Quantum free energy of scalar vibrations on the trillium lattice at T = 1/4

The infinite trillium lattice has sites A, B, C and D in each cell (r₁,r₂,r₃). The bonds are A–B, A–B(0,1,0), A–C, A–C(0,0,−1), A–D(0,1,−1), A–D(1,1,−1), B–C, B–C(−1,0,0), B–D, B–D(0,0,−1), C–D(1,0,0), C–D(1,1,0) and their translates, where a bare letter means cell 0. Each site has one displacement u, with mass 1 and a pinning energy (1/2)u². Bonds have energy ½κ(u − u′)², with κ = 1 on every bond. With ħ and Boltzmann's constant 1, bound W, the excess of the quantum over the classical free energy per mode.

Bounds are rounded outwards (lower ones down, upper ones up), and the gaps between them come from the printed numbers.

W is the mean of g = T ln(sinh y/y), y = 2√x, over the eigenvalues x = ω² of D, the matrix of force constants. As a sum of T ln(1 + x/ν²) over Matsubara frequencies ν, g(x) has derivatives of alternating sign. The largest absolute row sum of D is 13, so x ≤ 13, and pinning gives x ≥ 1.

Summing the squares in a row of Dᵏ gives the diagonal of D²ᵏ.
D²: 7² + 6×1² = 55; D⁴: 55² + 6×13² + 24×1² = 4063; D⁶: 463² + 6×137² + 6×19² + 6×18² + 12×17² + 18×2² + 30×1² = 334663; D⁸: 4063² + 6×1356² + 6×259² + 6×234² + 12×206² + 18×48² + 6×25² + 12×23² + 6×22² + 6×20² + 12×4² + 14×3² + 36×2² + 24×1² = 28837999.

For k = 0, 1, …, the moments mₖ = ⟨xᵏ⟩ begin 1, 7, 55, 463, 4063, 36577, 334663, 3095029. The means of (13 − x)xᵏ begin 6, 36, 252, 1956, 16242, 140838. Those of (x − 1)xᵏ begin 6, 48, 408, 3600, 32514, 298086, and with both factors 30, 216, 1704, 14286.

A Gauss, Radau or Lobatto rule replaces the spectrum by a few weighted nodes with the same moments up to order K, fixing none, one or both ends of x's range as nodes. The others are the roots of a polynomial that is orthogonal under the weight which vanishes at those ends. The rule integrates a Hermite interpolant of g, whose remainder has one sign, so rules with a node at 1 give lower bounds and the others upper bounds.
K = 1: Lobatto gives (1/2) g(1) + (1/2) g(13) ≈ 0.074 + 0.568, so W ≥ 0.642.
   Gauss gives g(7), so W ≤ 0.734.
K = 2: Radau gives (1/7) g(1) + (6/7) g(8) ≈ 0.02126 + 0.69232, so W ≥ 0.7135.
   Radau gives (6/7) g(6) + (1/7) g(13) ≈ 0.56073 + 0.16223, so W ≤ 0.7230.
K = 3: Lobatto gives (3/31) g(1) + (750/899) g(36/5) + (2/29) g(13) ≈ 0.014400 + 0.624278 + 0.078316, so W ≥ 0.7169.
   Gauss, from the roots of x² − 13x + 36, gives (2/5) g(4) + (3/5) g(9) ≈ 0.1920 + 0.5273, so W ≤ 0.7193.
K = 4: Radau, from the roots of x² − 14x + 44, gives (1/31) g(1) + 0.440592 g(7 − √5) + 0.5271497 g(7 + √5) ≈ 0.004800 + 0.242138 + 0.471841, so W ≥ 0.71877.
   Radau, from the roots of 3x² − 37x + 96, gives 0.344906 g((37 − √217)/6) + 0.638701 g((37 + √217)/6) + (1/61) g(13) ≈ 0.156121 + 0.544355 + 0.018616, so W ≤ 0.71910.
K = 5: Lobatto, from the roots of 124x² − 1681x + 5060, gives (91/3503) g(1) + 0.4095903 g(4.51153) + 0.5591473 g(9.04492) + (22/4163) g(13) ≈ 0.003866 + 0.215880 + 0.493105 + 0.006001, so W ≥ 0.718852.
   Gauss, from the roots of 4x³ − 71x² + 375x − 572, gives 0.14257240 g(2.6794429) + 0.38620263 g(5.6883567) + 0.47122497 g(9.3822003) ≈ 0.049660 + 0.242775 + 0.426502, so W ≤ 0.718937.
K = 6: Radau, from the roots of 44x³ − 860x² + 5231x − 9768, gives (79/5353) g(1) + 0.24305194 g(3.6396664) + 0.3051339 g(6.451587) + 0.43705605 g(9.4542012) ≈ 0.0021961 + 0.1083317 + 0.2106567 + 0.3977219, so W ≥ 0.718906.
   Radau, from the roots of 182x³ − 3112x² + 15601x − 22234, gives 0.11203 g(2.4541) + 0.3884440 g(5.363445) + 0.498076 g(9.28137) + (79/54505) g(13) ≈ 0.0362988 + 0.2336131 + 0.4473674 + 0.0016459, so W ≤ 0.718926.

Gaps are relative to the last row's midpoint, W ≈ 0.719.
K | W ≥ | W ≤ | gap/W
6 | 0.718906 | 0.718926 | 0.0028%
7 | 0.7189119 | 0.7189178 | 0.00082%
8 | 0.7189154 | 0.7189170 | 0.00022%
9 | 0.71891579 | 0.71891622 | 6.0×10⁻⁵%
These rules and 16 exact moments took 0.1 s. The Wigner–Kirkwood series begins 7/6 − 11/9 + 7408/2835 − 32504/4725 ≈ −4.322, with growing terms. At K = 8, knowing only x ≤ 26 gives W ≤ 0.7189174, and having no ceiling W ≤ 0.7189178, which multiply the gap by 1.3 and 1.5. A floor of 0 in place of 1 gives W ≥ 0.7189145, which multiplies it by 1.6.

The derivatives of √x and ln x alternate too, so the K = 9 rules put the zero-point energy per mode at 1.298774 ≤ ⟨ω⟩/2 ≤ 1.298790. Applied to T ln(2 sinh y), which includes the classical T ln(ω/T), they give the whole free energy per mode, 1.298694 ≤ f ≤ 1.298716.